A heptomino in the magnetic field B = 3

■ · · ·
■ ■ · ·
■ ■ ■ ■

These unit squares have the origin at the picture's lower left corner. Bound the lowest eigenvalue λ₁ of the continuum (−i∇ − A)², with curl A = B and hard walls.

Bounds, including that on |A|, are rounded outwards (lower ones down, upper ones up). Percentages come from the printed bounds.

The flux is 3×7/2π = 3.34 quanta. Take A = B(−0.1x − 0.6y + 0.8, 0.4x + 0.1y − 0.7).

hull corner | A/B | squared
(0, 0) | (0.8, −0.7) | 1.13
(4, 0) | (0.4, 0.9) | 0.97
(4, 1) | (−0.2, 1) | 1.04
(1, 3) | (−1.1, 0) | 1.21
(0, 3) | (−1, −0.4) | 1.16

So |A| ≤ 1.1B, and by the triangle inequality no √λₙ moves faster than 1.1 per unit of B. If the bound so carried for level n exceeds Ritz value n − 1, Lehmann–Goerisch restores tight lower bounds below n. Each step thus spends at least one level. At B = 0, where Lehmann–Goerisch starts the chain from Liu's bound on a higher level, 4.5022 ≤ λ₁ ≤ 4.5025. Each row carries one bound to the next field, checks it against the Ritz value below it, and encloses λ₁ there.

at the old B | new B | carried bound | Ritz | λ₁
λ₂₈ ≥ 64.63 | 0.1 | (√64.63 − 0.11)² ≥ 62.87 | λ₂₇ ≤ 61.65 | 4.502 to 4.504
λ₂₇ ≥ 61.04 | 0.12 | (√61.04 − 0.022)² ≥ 60.69 | λ₂₆ ≤ 60.10 | 4.503 to 4.504
λ₂₅ ≥ 58.79 | 0.16 | (√58.79 − 0.044)² ≥ 58.11 | λ₂₄ ≤ 57.13 | 4.503 to 4.505
λ₂₄ ≥ 56.74 | 0.3 | (√56.74 − 0.154)² ≥ 54.44 | λ₂₃ ≤ 53.55 | 4.508 to 4.509
λ₂₃ ≥ 53.09 | 0.5 | (√53.09 − 0.22)² ≥ 49.93 | λ₂₂ ≤ 49.59 | 4.519 to 4.520
λ₂₁ ≥ 49.03 | 0.6 | (√49.03 − 0.11)² ≥ 47.50 | λ₂₀ ≤ 47.21 | 4.527 to 4.528
λ₂₀ ≥ 46.86 | 0.72 | (√46.86 − 0.132)² ≥ 45.07 | λ₁₉ ≤ 44.76 | 4.538 to 4.539
λ₁₈ ≥ 44.17 | 0.76 | (√44.17 − 0.044)² ≥ 43.58 | λ₁₇ ≤ 43.34 | 4.542 to 4.543
λ₁₇ ≥ 43.09 | 0.84 | (√43.09 − 0.088)² ≥ 41.94 | λ₁₆ ≤ 41.49 | 4.551 to 4.552
λ₁₆ ≥ 41.37 | 1 | (√41.37 − 0.176)² ≥ 39.13 | λ₁₅ ≤ 38.76 | 4.571 to 4.573
λ₁₅ ≥ 38.50 | 1.02 | (√38.50 − 0.022)² ≥ 38.22 | λ₁₄ ≤ 37.81 | 4.574 to 4.575
λ₁₄ ≥ 37.54 | 1.18 | (√37.54 − 0.176)² ≥ 35.41 | λ₁₃ ≤ 35.25 | 4.598 to 4.600
λ₁₃ ≥ 34.99 | 1.42 | (√34.99 − 0.264)² ≥ 31.93 | λ₁₂ ≤ 31.69 | 4.642 to 4.643
λ₁₂ ≥ 31.60 | 1.64 | (√31.60 − 0.242)² ≥ 28.93 | λ₁₁ ≤ 28.63 | 4.688 to 4.689
λ₁₁ ≥ 28.56 | 1.8 | (√28.56 − 0.176)² ≥ 26.70 | λ₁₀ ≤ 26.45 | 4.726 to 4.727
λ₁₀ ≥ 26.31 | 1.94 | (√26.31 − 0.154)² ≥ 24.75 | λ₉ ≤ 24.52 | 4.762 to 4.763
λ₉ ≥ 24.47 | 2.1 | (√24.47 − 0.176)² ≥ 22.75 | λ₈ ≤ 22.62 | 4.806 to 4.808
λ₈ ≥ 22.50 | 2.48 | (√22.50 − 0.418)² ≥ 18.70 | λ₇ ≤ 18.53 | 4.925 to 4.926
λ₇ ≥ 18.50 | 2.64 | (√18.50 − 0.176)² ≥ 17.01 | λ₆ ≤ 16.84 | 4.980 to 4.982
λ₆ ≥ 16.79 | 2.88 | (√16.79 − 0.264)² ≥ 14.69 | λ₅ ≤ 14.62 | 5.070 to 5.071
λ₅ ≥ 14.58 | 3 | (√14.58 − 0.132)² ≥ 13.58 | λ₄ ≤ 12.97 | 5.11734 to 5.11771

After 21 steps with 1211 quintic functions (8.6 s), 5.11734 ≤ λ₁ ≤ 5.11771, a width of 0.060% of the magnetic shift, which is about 5.11771 − 4.5022 = 0.61551. Also 8.752 ≤ λ₂ ≤ 8.755 and 11.40 ≤ λ₃ ≤ 11.41. The Landau bound λ₁ ≥ B reaches 59% of λ₁, and the diamagnetic bound, which is the field-free 4.5022, reaches 88%. Uncertified, the field-free state has the position covariance C ≈ [0.160, −0.032; −0.032, 0.159], so its shift B² det C/tr C ≈ 0.689 in the best linear gauge is 1.12 times the true one.